Bosons with three-body repulsion on the hexagonal diamond lattice at filling 1

Each site of the infinite hexagonal diamond lattice (puckered honeycomb layers, joined by axial bonds) holds any number of bosons, n = b†b. A site has 3 layer bonds and 1 axial bond.
H = −Σ_layer K_ij − 3 Σ_axial K_ij + Σ u_i, with K_ij = b_i†b_j + h.c. and u = (8/3)n(n − 1)(n − 2).
Bound e, the lowest energy per site at mean density ⟨n⟩ = 1.

Bounds and percentage ranges are rounded outwards (lower ends down, upper ends up). Gaps and other percentages come from the printed numbers.

Anderson's bound writes H as a sum of overlapping cluster Hamiltonians h, each at least its lowest level. A chemical potential handles the density: replacing u by v = u + 3.5n shifts e by 3.5. Each h conserves N = Σ n, so small N can be diagonalized (levels at or near the minimum are rounded down, to certified floors). For the tail of large N, h is bounded by a sum of one-site floors, since ±K_ij ≤ n_i + n_j.
A layer bond has h = −K₁₂ + (1/6)(v₁ + v₂). On |1, 1⟩, |2, 0⟩ (symmetrized) it is [7/6, −2; −2, 7/6]. For N = 0…4 the lowest levels are 0, −0.417, −0.8334, −0.823, −0.145. For whole n the floor is (4/9)n³ − (4/3)n² + (17/36)n ≥ 2n − 29/6 on each end, so h ≥ 2N − 29/3, which is at least 0.3333 from N = 5 on.
An axial bond has 3 times the h of a layer bond.
So e ≥ −3.5 + 3/2 × (−0.8334) + 1/2 × (−2.5002) ≥ −6.001.

For the star of bonds around a site, let h be 0.56u + 2.05n at the centre, plus the mean of 0.23u + 1.09n − 1.5K over its 3 layer neighbours, plus 0.21u + 1.12n − 1.5K for its axial neighbour. For N = 0…8 the lowest levels are 0, −0.404, −0.808, −1.061, −1.188, −1.2024, −1.1, −0.863, −0.447, and none is below 0.219 from there to N = 12. For whole n the floor is (112/75)n³ − 4.48n² + (611/300)n ≥ 2n − 5.9 on the centre, (46/225)n³ − (46/75)n² + (49/180)n ≥ 2n − 311/60 on each of 3 tips and 0.56n³ − 1.68n² + 0.74n ≥ 2n − 4.76 on one tip, so h ≥ 2N − 26.21, which is at least −0.21 from N = 13 on. The stars add up to H with u replaced by u + 4.26n, so e ≥ −4.26 − 1.2024 ≥ −5.463.

Trial states bound e from above. The best Gutzwiller product of one-site states that was found has probabilities P(0), P(1), … ≈ 0.290, 0.445, 0.242, 0.023, <0.001, … with |⟨b⟩| = 0.96. From its unrounded amplitudes, on-site energy 0.402 and hopping −5.521 give e ≤ −5.119. Products of clusters of 2 sites, holding all the axial bonds, give −5.199. Those of 4 sites, holding 1/6 of the layer bonds and all the axial bonds, give −5.205.

In the table, a cluster's bonds first have equal weights within a class, each with its share of its ends. Then each u, n and bond gets its own weight. The chemical potential is optimized for every entry. Sectors up to the listed N are certified one by one, on symmetric states, which hold the lowest level by Perron–Frobenius. Gaps from the reweighted bounds to −5.205 are relative to T = 5.55, the size of the hopping energy in the cluster product.
clusters | sites | N ≤ | states in the largest sector | e ≥ (equal) | e ≥ (reweighted) | gap | seconds
bonds | 2, 2 | 24 | 13 | −6.001 | −6.001 | 14% | 0.1
stars | 5 | 13 | 564 | −5.465 | −5.463 | 4.6% | 0.3
hexagons | 6, 6 | 15 | 3936 | −5.513 | −5.468 | 4.7% | 0.9

For the stars, leaving the weights of n or of u unoptimized gives −5.464 or −5.465. With all weights free, also making equivalent sites agree on every P(n) up to n = 4 gives −5.461. At the reweighted optimum (−5.463) the 5-site cluster has N = 5, and P(n) ≈ 0.275, 0.467, 0.242, 0.016, <0.001, … on a site of degree 4, against 0.283, 0.455, 0.241, 0.021, <0.001, … in the cluster product. Thus −5.461 ≤ e ≤ −5.205, and the Gutzwiller bound is too high by 1.5% to 6.2% of T.

With the hopping scaled by s, using reweighted stars:
s | e ≥ | Gutzwiller e ≤ | its largest |⟨b⟩|
1/4 | −1.287 | −1.161 | 0.90
1/2 | −2.644 | −2.425 | 0.93
3/4 | −4.041 | −3.753 | 0.95
5/4 | −6.901 | −6.510 | 0.97
3/2 | −8.350 | −7.919 | 0.97
2 | −11.271 | −10.772 | 0.98
As e is concave in s, the true hopping energy at s = 1 is at least (−11.271 + 5.205)/1 = −6.066 and at most (−5.205 + 1.287)/0.75 = −5.224.